Lowest level of a decomino with free, attractive and hard walls

· A B ·
· C D E
F G · H
I J · ·

In the union of these 10 unit squares, a particle has the energy ∫|∇ψ|² + ∮αψ², so that ∂ψ/∂n + αψ = 0 on the boundary. Here α = ∞ (hard, ψ = 0) along the top of AB and the bottom of H; α = −1 along the bottom of IJ, the top of F and the left of H; and α = 0 (free, or Neumann) on every other wall. Bound the lowest eigenvalue λ, in the continuum, and decide its sign. Also bound s = ∫ψ² over the walls with α = −1, for the normalized ground state.

Bounds are rounded outwards (lower ones down, upper ones up). Gaps and the bounds on s come from the printed numbers.

Along a straight run of squares, the energy per unit probability is at least the lowest level of an interval with the same length and end coefficients.

direction | runs | length | α at the ends | level ≥
along x | AB, FG, IJ | 2 | 0, 0 | 0
along x | CDE | 3 | 0, 0 | 0
along x | H | 1 | −1, 0 | −1.440
along y | ACGJ | 4 | −1, ∞ | −0.999
along y | BD, EH | 2 | 0, ∞ | 0.616
along y | FI | 2 | −1, −1 | −1.440

No square's two runs are cheaper than F's, so slicing gives λ ≥ −1.44.

From above, try a piecewise bilinear ψ with these corner values:

 ·  0  0  0  ·
 ·  1  1  0  0
11  5  2  0  0
 8  8  8  0  0
20 20 20  ·  ·

Summed over A to J, ∫|∇ψ|² = (6 + 4 + 60 + 16 + 0 + 90 + 144 + 0 + 864 + 864)/6 = 1024/3 and ∫ψ² = (12 + 4 + 210 + 28 + 0 + 2340 + 1260 + 0 + 7488 + 7488)/36 = 9415/18. The integral of ψ² is 867 where α = −1. So λ ≤ −9462/9415 ≤ −1.004.

Hersch's method gives each shared edge its own number p, and adds p∫ψ² over that edge to the energy on one side and −p∫ψ² on the other, which changes nothing in total. Each square then separates into intervals with these Robin coefficients at their ends (α at walls), and λ is at least the lowest square's level. The table gives each interval's two coefficients and its ground state, with rounded constants and coordinates measured within the square, and adds up the exact levels, each rounded down.

square | x ends: ground state | y ends: ground state | level ≥
A | (0, 0.52): cos(0.664x) | (−1.48, ∞): sinh(1.26(1−y)) | 0.441 − 1.586 = −1.145
B | (−0.52, 0): cosh(0.790(1−x)) | (−1.17, ∞): sinh(0.726(1−y)) | −0.624 − 0.528 = −1.152
C | (0, 1.39): cos(0.964x) | (−1.44, 1.48): sinh(1.44(1−y) + 2.1) | 0.929 − 2.067 = −1.138
D | (−1.39, 1.19): cosh(1.40(1−x) + 1.2) | (0, 1.17): cos(0.910y) | −1.971 + 0.827 = −1.144
E | (−1.19, 0): cosh(1.36(1−x)) | (0.9, 0): cos(0.827(1−y)) | −1.846 + 0.684 = −1.162
F | (0, 0.77): cos(0.779x) | (−0.45, −1): cosh(1.33y − 0.35) | 0.607 − 1.769 = −1.162
G | (−0.77, 0): cosh(1.01(1−x)) | (−0.66, 1.44): sinh(0.368(1−y) + 0.26) | −1.015 − 0.136 = −1.151
H | (−1, 0): cosh(1.20(1−x)) | (∞, −0.9): sin(0.542y) | −1.440 + 0.294 = −1.146
I | (0, 0.04): cos(0.199x) | (−1, 0.45): cosh(1.10(1−y) + 0.44) | 0.039 − 1.205 = −1.166
J | (−0.04, 0): cosh(0.201(1−x)) | (−1, 0.66): cosh(1.06(1−y) + 0.73) | −0.041 − 1.119 = −1.160

Hence λ ≥ −1.166, set by I. Subdividing tightens this. Each row below uses the optimal p on its grid for the lower bound, and Rayleigh–Ritz with piecewise biquadratic functions for the upper one. The best trial state's kinetic energy is 0.803. Graded parts grow as 1:3:5:… from both ends.

parts per side | numbers p | functions | lower | upper | gap/kinetic energy | time
1 | 11 | 51 | −1.161 | −1.122 | 4.9% | 9 ms
2 equal | 62 | 183 | −1.142 | −1.127 | 1.9% | 20 ms
4 graded | 284 | 687 | −1.1334 | −1.1291 | 0.54% | 40 ms
8 graded | 1208 | 2655 | −1.1307 | −1.1295 | 0.15% | 0.1 s
16 graded | 4976 | 10431 | −1.12987 | −1.12958 | 0.036% | 0.6 s

The attraction pulls λ below zero, which the bilinear trial state is the first to prove.

If α = −1 is changed to β, the old ground state shows that the new level is at most −1.12958 + (β + 1)s.

β | lower | upper | hence
−1.5 | −2.3258 | −2.3253 | s ≤ 2.40
−1.1 | −1.3319 | −1.3313 | s ≤ 2.03
−0.9 | −0.94511 | −0.94462 | s ≥ 1.84
−0.5 | −0.35288 | −0.35252 | s ≥ 1.55

The best biquadratic trial state has s = 1.93, with 86.7% along the bottom of IJ, 13.3% along the top of F and <0.1% along the left of H.